A donor with 25 nuclei, in a field

An electron spin 1/2 has H = 100 Sᶻ + Σ A S·I (model values, MHz) with 1 × ³¹P (I = 1/2, A = 60), 6 × ²⁹Si (I = 1/2, A = 8), 6 × ²⁹Si (I = 1/2, A = 2) and 12 × ²⁹Si (I = 1/2, A = 1). Bound the lowest energy E at M = Sᶻ + Σ Iᶻ = −8, 0 and 9.

Bounds are rounded outwards (lower ones down, upper ones up), and the pieces' minima and the coefficients in Hψ/ψ are rounded down. Gains and percentages come from the printed bounds.

A star of bonds has no sign problem, so by Perron–Frobenius each group's total spin K is maximal in the lowest state, K = (1/2, 3, 3, 6). Give each a piece A S·K + βSᶻ − μm, with m = Sᶻ + Kᶻ. These sum to H − μM if Σβ = 100 + 3μ, and then E ≥ μM + the sum of their minima. Their lower Breit–Rabi levels are −A/4 − μm − ½√(A²(K+½)² + 2Aβm + β²), or AK/2 ± β/2 − μm in the stretched states m = ±(K+½). With μ = 0, β = (89, 9, 2, 0) gives E ≥ −68.668 − 19.500 − 4.773 − 3.500 = −96.441 at every M.

Barta's bound is E ≥ min Hψ/ψ for any ψ > 0, with the off-diagonal elements made negative. View a group as 2K qubits with n up, and take ψ = Π zⁿ. To the diagonal energy, flip-flops add −Σ|A|z(2K − n)/2 with the electron up, and −Σ|A|n/(2z) with it down.

M = −8. The basis state Sᶻ = −1/2, Kᶻ = (1/2, 1, −3, −6) gives E ≤ −(100 + 60×1/2 + 8×1 − 2×3 − 1×6)/2 = −63. With μ = −2.6 the minima are:
  A = 60, β = 56, at m = 0: −15 − ½√(60² + 56²) ≥ −56.037
  A = 8, β = 24, at m = 1/2: −2 + 1.3 − ½√(28² + 192 + 24²) ≥ −20.398
  A = 2, β = 7.2, at m = −7/2 (stretched): 3 − 3.6 − 9.1 ≥ −9.700
  A = 1, β = 5, at m = −13/2 (stretched): 3 − 2.5 − 16.9 ≥ −16.400
So E ≥ −56.037 − 20.398 − 9.700 − 16.400 + 20.8 = −81.735. With z = (2.1, 1.7, 0.19, 0.086), Hψ/ψ is at least:
  electron up, Σn = 4: −88.456 + 93n₁ + 10.8n₂ + 1.19n₃ + 0.543n₄, least at (0, 0, 0, 4): −86.284
  electron down, Σn = 5: −17 − 44.286n₁ − 6.353n₂ − 6.264n₃ − 6.314n₄, least at (1, 4, 0, 0): −86.698
So E ≥ −86.698 by Barta. Diagonalizing 61 states certifies [−73.3602, −73.3601], with ⟨Kᶻ⟩ ≈ (0.41, 0.98, −2.98, −5.99).

M = 0. The basis state Sᶻ = −1/2, Kᶻ = (1/2, 3, 3, −6) gives E ≤ −(100 + 60×1/2 + 8×3 + 2×3 − 1×6)/2 = −77. With μ = −0.64 the minima are:
  A = 60, β = 76.08, at m = 0: −15 − ½√(60² + 76.08²) ≥ −63.447
  A = 8, β = 5, at m = 5/2: −2 + 1.6 − ½√(28² + 200 + 5²) ≥ −16.283
  A = 2, β = 7, at m = 1/2: −0.5 + 0.32 − ½√(7² + 14 + 7²) ≥ −5.472
  A = 1, β = 10, at m = −9/2: −0.25 − 2.88 − ½√(6.5² − 90 + 10²) ≥ −6.745
So E ≥ −63.447 − 16.283 − 5.472 − 6.745 = −91.947. With z = (2.1, 2.1, 2.1, 1), Hψ/ψ is at least:
  electron up, Σn = 12: −115 + 93n₁ + 12.4n₂ + 3.1n₃ + n₄, least at (0, 0, 0, 12): −103
  electron down, Σn = 13: −17 − 44.286n₁ − 5.905n₂ − 1.477n₃ − n₄, least at (1, 6, 6, 0): −105.578
So E ≥ −105.578 by Barta. Diagonalizing 194 states certifies [−84.5060, −84.5059], with ⟨Kᶻ⟩ ≈ (0.45, 2.99, 2.99, −5.99).

M = 9. The basis state Sᶻ = −1/2, Kᶻ = (1/2, 3, 3, 3) gives E ≤ −(100 + 60×1/2 + 8×3 + 2×3 + 1×3)/2 = −81.5. With μ = −0.3 the minima are:
  A = 60, β = 83, at m = 0: −15 − ½√(60² + 83²) ≥ −66.208
  A = 8, β = 7, at m = 5/2: −2 + 0.75 − ½√(28² + 280 + 7²) ≥ −17.931
  A = 2, β = 3, at m = 5/2: −0.5 + 0.75 − ½√(7² + 30 + 3²) ≥ −4.441
  A = 1, β = 6.1, at m = 3/2: −0.25 + 0.45 − ½√(6.5² + 18.3 + 6.1²) ≥ −4.744
So E ≥ −66.208 − 17.931 − 4.441 − 4.744 − 2.7 = −96.024. With z = (2.9, 4.3, 20, 41), Hψ/ψ is at least:
  electron up, Σn = 21: −539.2 + 117n₁ + 21.2n₂ + 21n₃ + 21n₄, least at (0, 3, 6, 12): −97.6
  electron down, Σn = 22: −17 − 40.345n₁ − 4.931n₂ − 1.05n₃ − 0.513n₄, least at (1, 6, 6, 9): −97.848
So E ≥ −97.848 by Barta. Diagonalizing 41 states certifies [−88.6210, −88.6209], with ⟨Kᶻ⟩ ≈ (0.46, 2.99, 2.98, 3.02).

Each bound's distance from the upper end of E's enclosure, relative to that end's gain below the basis state. The last two bounds optimize a log ψ that is quadratic in the n's:
M | gain | pieces | Barta | quadratic, lower | quadratic, upper
−8 | 10.3601 | 81% | 129% | −73.66 (2.9%) | −73.3519 (0.079%)
0 | 7.5059 | 99.1% | 281% | −84.81 (4.1%) | −84.5058 (<0.01%)
9 | 7.1209 | 104% | 130% | −88.88 (3.6%) | −88.6205 (<0.01%)